Replacing the long-range repulsion in a 12-dot piece of the triangular lattice by a short-range lower bound

The dots, with one orbital each, lie on a triangular grid:

 1   2   3       4
   5   6   7   8   9
    10      11
          12

The 18 nearest-neighbour bonds are 1–2–3, 5–6–7–8–9, 11–12, 1–5, 2–5, 2–6, 3–6, 3–7, 4–8, 4–9, 5–10, 6–10, 7–11 and 8–11. The Hamiltonian is H = −t Σ hᵢⱼ + U Σ nᵢ↑nᵢ↓ + Σ Vᵢⱼnᵢnⱼ, where hᵢⱼ = Σσ (c†ᵢσ cⱼσ + h.c.) hops along a bond. Here t = 1 and U = 12, so energies are in units of t. The last sum has each pair of dots once. At r spacings apart, Vᵢⱼ is 6/r rounded to 0.01.

E₀ is the lowest energy of this finite extended Hubbard model with three electrons. How much of the repulsion can a short-range model keep, while staying below it as an operator?

Bounds are rounded outwards (lower ones down, upper ones up), and the uniform repulsion W is rounded down. Errors come from the printed numbers.

Up to one-body terms the repulsion is ½Σᵢⱼ Vᵢⱼnᵢnⱼ, with Vᵢᵢ = U. Some of its rows are:
dot 1: 12.00, 6.00, 3.00, 1.50, 6.00, 3.46, 2.27, 1.66, 1.31, 3.00, 1.73, 1.66
dot 2: 6.00, 12.00, 6.00, 2.00, 6.00, 6.00, 3.46, 2.27, 1.66, 3.46, 2.27, 2.00
dot 3: 3.00, 6.00, 12.00, 3.00, 3.46, 6.00, 6.00, 3.46, 2.27, 3.00, 3.00, 2.27
dot 4: 1.50, 2.00, 3.00, 12.00, 1.66, 2.27, 3.46, 6.00, 6.00, 1.73, 3.00, 2.00
dot 5: 6.00, 6.00, 3.46, 1.66, 12.00, 6.00, 3.00, 2.00, 1.50, 6.00, 2.27, 2.27
dot 6: 3.46, 6.00, 6.00, 2.27, 6.00, 12.00, 6.00, 3.00, 2.00, 6.00, 3.46, 3.00

Put xᵢ = nᵢ − ρᵢ, with ρ = (0.32, 0.27, 0.14, 0.36, 0.31, 0.21, 0.16, 0.21, 0.44, 0.13, 0.2, 0.25) rounded from the density of H's numerical ground state, so that Σxᵢ = 0; all eigenvalues below are on such neutral vectors. If V − W is positive semidefinite on them, dropping ½x·(V − W)x can only lower the energy. This is Onsager's argument, and it leaves the repulsion W and a one-body potential. The simpler model's ground state, tried in the full H, also gives an upper bound. A uniform on-site W can be as large as V's least eigenvalue, 3.729, whose charge pattern is (0.22, −0.42, 0.26, −0.05, −0.07, 0.49, −0.57, 0.28, −0.10, −0.14, 0.14, −0.03). With W = 3.72, the dropped term's mean in H's numerical ground state is spread over V's eigenvectors as follows.

eigenvalue v | ⟨x²⟩ along it | ½(v − 3.72)⟨x²⟩
3.729 | 0.2112 | 0.001
4.335 | 0.2305 | 0.071
4.529 | 0.2603 | 0.105
4.966 | 0.1878 | 0.117
5.354 | 0.2633 | 0.215
6.024 | 0.3721 | 0.429
7.671 | 0.2085 | 0.412
9.757 | 0.1642 | 0.496
11.953 | 0.1448 | 0.596
13.579 | 0.0944 | 0.465
21.630 | 0.0515 | 0.461

A small semidefinite program then chooses, for each of three ranges, a W that is positive semidefinite on neutral vectors and makes that mean nearly least, and V − W ⪰ 0 is checked exactly after rounding. The longest-ranged W is not shown. The table has each entry where some W isn't 0.

dot or pair | V | W on-site | W up to one bond
1 | 12.00 | 5.53 | 8.93
2 | 12.00 | 3.30 | 7.41
3 | 12.00 | 5.36 | 7.37
4 | 12.00 | 5.61 | 8.57
5 | 12.00 | 4.02 | 8.11
6 | 12.00 | 3.73 | 6.98
7 | 12.00 | 2.39 | 6.41
8 | 12.00 | 3.70 | 7.10
9 | 12.00 | 6.04 | 8.25
10 | 12.00 | 5.10 | 7.43
11 | 12.00 | 3.31 | 7.33
12 | 12.00 | 6.33 | 8.57
1–2 | 6.00 | 0 | 2.47
1–5 | 6.00 | 0 | 2.64
2–3 | 6.00 | 0 | 1.98
2–5 | 6.00 | 0 | 1.94
2–6 | 6.00 | 0 | 1.60
3–6 | 6.00 | 0 | 1.67
3–7 | 6.00 | 0 | 1.56
4–8 | 6.00 | 0 | 2.09
4–9 | 6.00 | 0 | 2.80
5–6 | 6.00 | 0 | 1.90
5–10 | 6.00 | 0 | 2.36
6–7 | 6.00 | 0 | 1.66
6–10 | 6.00 | 0 | 2.02
7–8 | 6.00 | 0 | 1.54
7–11 | 6.00 | 0 | 1.67
8–9 | 6.00 | 0 | 2.00
8–11 | 6.00 | 0 | 1.69
11–12 | 6.00 | 0 | 2.42

Each interacting model's energy is certified by Cholesky factorization in every spin sector, in about 0.08 s. The best determinant found gives 0.535, which is 0.198 above the last row's upper bound. Errors are measured from that bound, as shares of this correlation energy.

W | largest eigenvalue of V − W | dropped term's mean in H's state | Σ⟨nᵢ↑nᵢ↓⟩ in the simpler model | E₀ ≥ | E₀ ≤ | lower bound's error
none (Hartree) | 21.63 | 7.439 | 0.17 | −8.874 | 3.492 | 4652%
uniform on-site | 17.91 | 3.368 | 0.07 | −3.897 | 2.361 | 2138%
on-site | 17.16 | 2.374 | 0.07 | −2.803 | 1.851 | 1586%
up to one bond | 8.14 | 0.688 | 0.03 | −0.413 | 0.403 | 379%
up to two bonds | 3.71 | 0.257 | 0.02 | 0.061 | 0.359 | 139%
all of V | 0.00 | 0.000 | 0.02 | 0.336 | 0.337 | –

A lower bound loses the dropped mean plus whatever the simpler model gains by relaxing: in the row “on-site”, 2.374 + 0.766 = 3.140. Cutting V off in the fluctuations x, while keeping the one-body potential, isn't safe. Taking U alone or U and the bonds' Vᵢⱼ as W leaves least eigenvalues of −8.27 and −8.43 in V − W, and gives energies of about 5.623 and 0.817, both above E₀.